How much charge puts AlN¹⁹⁺'s 4fφ level at −7.03125?

An electron in ℝ³ has H = −½Δ − λ(13/r_A + 7/r_B) in atomic units, with A and B fixed 0.8 apart. 4fφ is the lowest level with axial angular momentum 3. We enclose the coupling λ at which its energy is −7.03125.

Bounds are rounded outwards (lower ones down, upper ones up), and the denominator ⟨P·WP⟩ is rounded down. Gaps come from the printed bounds.

Put ξ = (r_A+r_B)/0.8, η = (r_B−r_A)/0.8 and ψ = (x+iy)³e^(−1.5ξ)P(ξ,η), with AB along z. Times 2r_Ar_B, the equation becomes LP = λWP, with W = 16ξ + 4.8η ≥ 11.2 and
LP = −(ξ²−1)(P_ξξ − 3P_ξ) − 8ξ(P_ξ − 1.5P) − (1−η²)(P_ηη − 2.25P) + 8ηP_η.
L is symmetric for the weight [(ξ²−1)(1−η²)]³e^(−3ξ), under which ξ and η are independent, with ⟨ξ⟩ = 392/141, ⟨ξ²⟩ = 3559/423, ⟨ξ³⟩ = 3904/141, ⟨ξ⁴⟩ = 41815/423, ⟨η²⟩ = 1/9, ⟨η⁴⟩ = 1/33, ⟨η⁶⟩ = 5/429 and ⟨η⁸⟩ = 7/1287.

λ is the lowest eigenvalue of this problem, and Temple's bound needs a floor ρ under the second. The values of 1/λ are the eigenvalues of the attraction relative to −½Δ + 7.03125. For one charge Z they are (4/15)Z times 1/4 (once), 1/5, 1/6, …, from hydrogen's levels at m = 3. By Weyl's inequality, the sum's second is at most A's second plus B's first. So 1/λ₂ ≤ (52/15)(1/5) + (28/15)(1/4), and ρ = 25/29 will do. Adding the two top ones already gives λ ≥ 3/4.

L acts as
L(1) = 2.25 + 12ξ − 2.25η²,
L(η) = 10.25η + 12ξη − 2.25η³,
L(ξ) = −3 − 5.75ξ + 15ξ² − 2.25ξη²,
L(η²) = −2 + 20.25η² + 12ξη² − 2.25η⁴,
so P = 13 + ξ + 7η + 3η² has LP = 20.25 + 150.25ξ + 71.75η + 15ξ² + 84ξη + 31.5η² + 33.75ξη² − 15.75η³ − 6.75η⁴ and WP = 208ξ + 62.4η + 16ξ² + 116.8ξη + 33.6η² + 48ξη² + 14.4η³.
Then ⟨P·LP⟩/⟨P·WP⟩ ≈ 9722.415/12314.12, the mean, is between 0.78953 and 0.78954, so λ ≤ 0.78954. The residual f = LP − 0.79WP is
20.25 − 14.07ξ + 22.454η + 2.36ξ² − 8.272ξη + 4.956η² − 4.17ξη² − 27.126η³ − 6.75η⁴.
Averaged over η, f² is about 451.975 − 626.613ξ + 316.347ξ² − 68.5973ξ³ + 5.56960ξ⁴, and its exact coefficients give ⟨f²⟩ ≤ 22.9. The variance is at most ⟨f²/W⟩/⟨P·WP⟩, and W ≥ 11.2 puts that under 22.9/(11.2×12314.12) ≤ 0.000167. Temple's bound, mean − variance/(ρ − mean), is λ ≥ 0.78953 − 0.000167/(25/29 − 0.78954) ≥ 0.7872.

Goerisch's device recovers what W ≥ 11.2 wastes: for any polynomial w, ⟨f²/W⟩ ≤ 2⟨fw⟩ − ⟨Ww²⟩ + ⟨(f−Ww)²⟩/11.2. From 2.05 at w = 0, the best w of degrees (0,1) in ξ and η gives 1.25 (λ ≥ 0.78813), (1,2) gives 0.885 (λ ≥ 0.78853), (1,4) gives 0.734 (λ ≥ 0.78870), (2,6) gives 0.472 (λ ≥ 0.78900) and (4,8) gives 0.417 (λ ≥ 0.78906).

At w = 0, dropping any term but the 13 from 13 + ξ + 7η + 3η² leaves [0.743, 0.795] without 7η, [0.7817, 0.7901] without ξ and [0.7810, 0.7899] without 3η².

Lehmann's method maximizes Temple's bound over all P of given degrees in ξ and η, still with ρ = 25/29. The small w has the same degrees as P, and the large w, which the gap refers to, one more in ξ and two more in η. Each row raises whichever degree turns out to help more.
degrees | λ ≥ (small w) | λ ≥ (large w) | λ ≤ | gap/λ | time
(0,0) | 0.735 | 0.776 | 0.795 | 2.4% | 2 ms
(0,1) | 0.7762 | 0.7855 | 0.7904 | 0.62% | 3 ms
(1,1) | 0.7834 | 0.7876 | 0.7898 | 0.28% | 7 ms
(1,2) | 0.78865 | 0.78913 | 0.78943 | 0.038% | 10 ms
(2,2) | 0.78903 | 0.78928 | 0.78941 | 0.016% | 20 ms
(2,3) | 0.789323 | 0.789363 | 0.789393 | 0.0038% | 40 ms
(3,3) | 0.7893707 | 0.7893835 | 0.7893910 | 0.00095% | 70 ms
(4,3) | 0.7893782 | 0.7893869 | 0.7893908 | 0.00049% | 0.1 s
(4,4) | 0.78938855 | 0.78938962 | 0.78939057 | 0.00012% | 0.2 s

By scaling, charges 13 and 7 at the distance 0.8λ have the energy (−7.03125)/λ². By the virial theorem, distance times energy falls as they part, so AlN¹⁹⁺ at 0.8 has 4fφ below (−7.03125)/0.789391 ≤ −8.907.